A lower bound on the ²D energy of Pd³⁹⁺, starting from three moments of the distance between electrons

In Pd³⁹⁺, N = 7 electrons move around a fixed nucleus of charge Z = 46. In atomic units their nonrelativistic Hamiltonian is H = Σ h_i + Σ 1/r_ij, with h = −½∇² − Z/r and the second sum over the 21 pairs. We bound E, the lowest energy with total spin S = 1/2, orbital angular momentum L = 2 and even parity, in the continuum and not just in a basis set. H conserves those and the z components of S and L, so we fix them all. States and levels of H always mean those of this sector. Working is shown rounded, but the final bounds have been verified in interval arithmetic from the exact integrals. Bounds on E are rounded outwards, and the windows between them come from the printed numbers. Some other working uses unrounded values, so its last digits may not match, and a number printed as zero may only be small.

Shells and pairs
The levels of h are −Z²/2n², which is −1058 for the K shell (1s) and −264.5 for the L shell (2s and 2p). Call everything orthogonal to them external, or X. There h ≥ −Z²/18 = −117.6. The lowest occupation of the shells is K²L⁵, with a one-electron energy of −(13/8)Z² = −3438.5. Its only ²D term comes from the configuration 1s² 2s 2p⁴.

The mean of any function of r₁₂ in a pair state is a combination of the direct and exchange radial integrals F^k and G^k of its k-th Legendre component. For Z = 1 these are:
integral | r₁₂ | 1/r₁₂ | 1/r₁₂²
F⁰(1s,1s) | 35/16 | 5/8 | 2/3
F⁰(1s,2s) | 1007/162 | 17/81 | 0.09007
G⁰(1s,2s) | −896/19683 | 16/729 | 512/10935
F⁰(1s,2p) | 2549/486 | 59/243 | 0.08833
G¹(1s,2p) | −896/2187 | 112/2187 | 256/3645
F⁰(2s,2s) | 2167/256 | 77/512 | 4/105
F⁰(2s,2p) | 2001/256 | 83/512 | 17/420
G¹(2s,2p) | −837/256 | 45/512 | 3/56
F⁰(2p,2p) | 1815/256 | 93/512 | 11/210
F²(2p,2p) | −165/256 | 45/512 | 2/21

They scale as 1/Z, Z and Z². Here are the pair states at Z = 46, with the mean number of pairs that the ²D term has in each.
pair | number | integrals | ⟨r₁₂⟩ | ⟨1/r₁₂⟩ | ⟨1/r₁₂²⟩
1s² ¹S | 1 | F⁰ | 0.04755 | 28.75 | 1411
1s2s ¹S | 1/2 | F⁰ + G⁰ | 0.1341 | 10.66 | 289.7
1s2s ³S | 3/2 | F⁰ − G⁰ | 0.1361 | 8.645 | 91.51
1s2p ¹P° | 2 | F⁰ + (1/3)G¹ | 0.1110 | 11.95 | 236.4
1s2p ³P° | 6 | F⁰ − (1/3)G¹ | 0.1170 | 10.38 | 137.4
2s² ¹S | 0 | F⁰ | 0.1840 | 6.918 | 80.61
2s2p ¹P° | 1 | F⁰ + (1/3)G¹ | 0.1462 | 8.805 | 123.4
2s2p ³P° | 3 | F⁰ − (1/3)G¹ | 0.1936 | 6.109 | 47.86
2p² ¹S | 1/3 | F⁰ + (2/5)F² | 0.1485 | 9.973 | 191.4
2p² ³P | 3 | F⁰ − (1/5)F² | 0.1569 | 7.547 | 70.53
2p² ¹D | 8/3 | F⁰ + (1/25)F² | 0.1536 | 8.517 | 118.9
The pairs 2s² ¹S and 2p² ¹S have the same symmetry. The element between them, −G¹(2s,2p)/√3, is 0.04104 for r₁₂ and −2.334 for 1/r₁₂.

The upper bound
Summed over the pairs, the repulsion is 28.75 + (1/2)·10.66 + (3/2)·8.645 + 2·11.95 + 6·10.38 + 8.805 + 3·6.109 + (1/3)·9.973 + 3·7.547 + (8/3)·8.517 = 209.1, so the hydrogenic state has the energy −3229.4. With Z − q in place of Z in its orbitals, it has −(13/8)(Z² − q²) + 4.545(Z − q). That is least at q = 1.40, and gives E ≤ −3232.6. Hydrogenic orbitals with the separate charges 45.6 for 1s, 44.2 for 2s and 43 for 2p, made orthogonal in order of n, give E ≤ −3234.7.

A first lower bound
Bazley's inequality says that 1/r₁₂ ≥ Π(Π r₁₂ Π)⁻¹Π for any projector Π on pair states. For each pair we may choose Π according to where the other electrons are, since that commutes with everything that acts on the pair. Take Π to project on the KK, KL or LL pair states, whichever makes the number of K electrons 2. The resulting Hamiltonian conserves the occupation of the shells. With two K electrons, each pair within the K and L shells keeps a repulsion of 1/⟨r₁₂⟩. The exception is 2s² ¹S with 2p² ¹S, whose 2 × 2 matrix has to be inverted. That gives them 5.791 and 7.175, with −1.600 between them. All other pairs keep nothing.

In K²L⁵ the repulsion kept is 21.03 + (1/2)·7.455 + (3/2)·7.346 + 2·9.005 + 6·8.548 + 6.839 + 3·5.165 + (1/3)·7.175 + 3·6.372 + (8/3)·6.512 = 166.3, which gives an energy of −3272.2. In K²L⁴X, the K and L electrons must have spin 0 or 1. Of such terms, 1s² 2s² 2p² with 1s² 2p⁴ ³P keeps the least repulsion, 21.03 + 7.455 + 3·7.346 + 9.005 + 3·8.548 + 5.791 + 6.839 + 3·5.165 + 6.372 = 119.7 in 1s² 2s² 2p², likewise 129.1 in 1s² 2p⁴, and −0.9 between them. The lower eigenvalue of that matrix is 119.6. In the same way, each other occupation that occurs in the sector has a floor under its energy.
occupation | one-electron energy ≥ | lowest term | repulsion kept | floor
K²L⁴X | −3291.6 | 1s² 2s² 2p² with 1s² 2p⁴ ³P | 119.6 | −3172.0
K²L³X² | −3144.6 | 1s² 2s² 2p with 1s² 2p³ ²P° | 84.6 | −3060.0
KL⁶ | −2645.0 | – | 0 | −2645.0
KL⁵X | −2498.1 | – | 0 | −2498.1
KL⁴X² | −2351.1 | – | 0 | −2351.1
L⁶X | −1704.6 | – | 0 | −1704.6
L⁵X² | −1557.6 | – | 0 | −1557.6
Of the remaining occupations that symmetry doesn't rule out, K²L²X³ has the lowest floor, −2941.7.
Every floor is higher, so E ≥ −3272.3.

Spending the spare energy
The other occupations have energy to spare, and we can trade it for more repulsion in the lowest one. Write V = 1/r₁₂, W = Π(Π r₁₂ Π)⁻¹Π and Q = 1 − Π. Bazley's inequality loses Δ = ΠVΠ − W. For any operator Y, expanding (1 − r₁₂Y)†V(1 − r₁₂Y) ≥ 0 gives V ≥ Y + Y† − Y†r₁₂Y. With Y = (1 − τ)W + τVΠ, that is V ≥ ΠVΠ − (1 − τ)²Δ + τ(QVΠ + ΠVQ). The last term takes the pair out of Π, and we remove it by completing a square with any κ > 0:
V ≥ ΠVΠ − (1 − τ)²Δ − τ²σ²/κ − κQ, where σ² = ΠV²Π − (ΠVΠ)².
The best τ is Δκ/(Δκ + σ²), which recovers τΔ. In return, a pair that is outside Π now attracts with strength κ. We use this only where the other electrons' shells are those of K²L⁵ less a pair in Π, with its own κ and τ for KK, KL and LL pairs, and keep Bazley's inequality elsewhere.

For example, 1s2p ³P° has Δ = 10.38 − 1/0.1170 = 1.84 and σ² = 137.4 − 10.38² = 29.5. For small κ a class of pairs recovers about κΔ²/σ². Q can be divided as well. Let a pair with both electrons external pay κ′ in place of κ. If σ′² is the share of σ² that comes from such states, then σ²/κ becomes (σ² − σ′²)/κ + σ′²/κ′. Finding σ′² takes further exact integrals, beyond the three moments. Summed over the pairs:
pairs | Δ | σ² | σ′² | Δ²/σ²
KK | 7.72 | 584 | 405 | 0.10
KL | 20.5 | 478 | 177 | 0.88
LL | 14.6 | 271 | 156 | 0.79

Each other occupation pays for every pair whose removal leaves the same shells as removing a pair from K²L⁵. Its spare energy, the height of its floor above −3272.2, has to cover both that payment and the gain in the bound.
occupation | spare energy | payment
K²L⁴X | 100.2 | 2κ_KL + 4κ_LL
K²L³X² | 212.2 | κ′_LL
KL⁶ | 627.2 | 6κ_KK + 15κ_KL
KL⁵X | 774.2 | κ_KK + 5κ_KL
KL⁴X² | 921.1 | κ′_KL
L⁶X | 1568 | 6κ_KK
L⁵X² | 1715 | κ′_KK

The occupation with the least to spare for each payment is K²L⁴X. A unit of its spare energy buys at first 0.88/2 = 0.44 from KL pairs or 0.79/4 = 0.20 from LL pairs, if κ′ = κ. It pays nothing for KK pairs, so only the other occupations limit κ_KK. We optimize the prices in several forms, to two digits, and note which occupation has the least left over.
form | κ_KK | κ_KL | κ_LL | κ′_KK | κ′_KL | κ′_LL | least left over | gain
all equal | 14 | 14 | 14 | 14 | 14 | 14 | K²L⁴X | 15.2
only KK pairs | 100 | 0 | 0 | 100 | 0 | 0 | KL⁶ | 4.4
only KK and KL pairs | 22 | 32 | 0 | 22 | 32 | 0 | KL⁶ | 13.6
only KK and LL pairs | 100 | 0 | 22 | 100 | 0 | 22 | K²L⁴X | 12.2
κ′ = κ in each class | 51 | 20 | 10 | 51 | 20 | 10 | K²L⁴X | 17.7
all free | 52 | 19 | 9.4 | 1600 | 890 | 180 | K²L⁴X | 24.4

The proof
KK pairs: σ²/κ is 179/52 + 405/1600 = 3.69, so take τ = 0.68 ≈ 7.72/(7.72 + 3.69). The loss is 0.32²·7.72 + 0.68²·3.69 = 2.50.
KL pairs: σ²/κ is 300/19 + 177/890 = 16.0, so take τ = 0.56 ≈ 20.5/(20.5 + 16.0). The loss is 0.44²·20.5 + 0.56²·16.0 = 8.98.
LL pairs: σ²/κ is 115/9.4 + 156/180 = 13.1, so take τ = 0.53 ≈ 14.6/(14.6 + 13.1). The loss is 0.47²·14.6 + 0.53²·13.1 = 6.90.
So K²L⁵ keeps a repulsion of 209.1 − 18.4 = 190.7, for an energy of −3247.8. After paying, the lowest other floors are −3172.0 − 2·19 − 4·9.4 = −3247.6 for K²L⁴X, −2645.0 − 6·52 − 15·19 = −3242.0 for KL⁶ and −2351.1 − 890 = −3241.1 for KL⁴X².

Result
−3247.9 ≤ E ≤ −3234.7. The window of 13.2 is 6.3% of the hydrogenic state's repulsion, where Bazley's inequality alone left 37.6.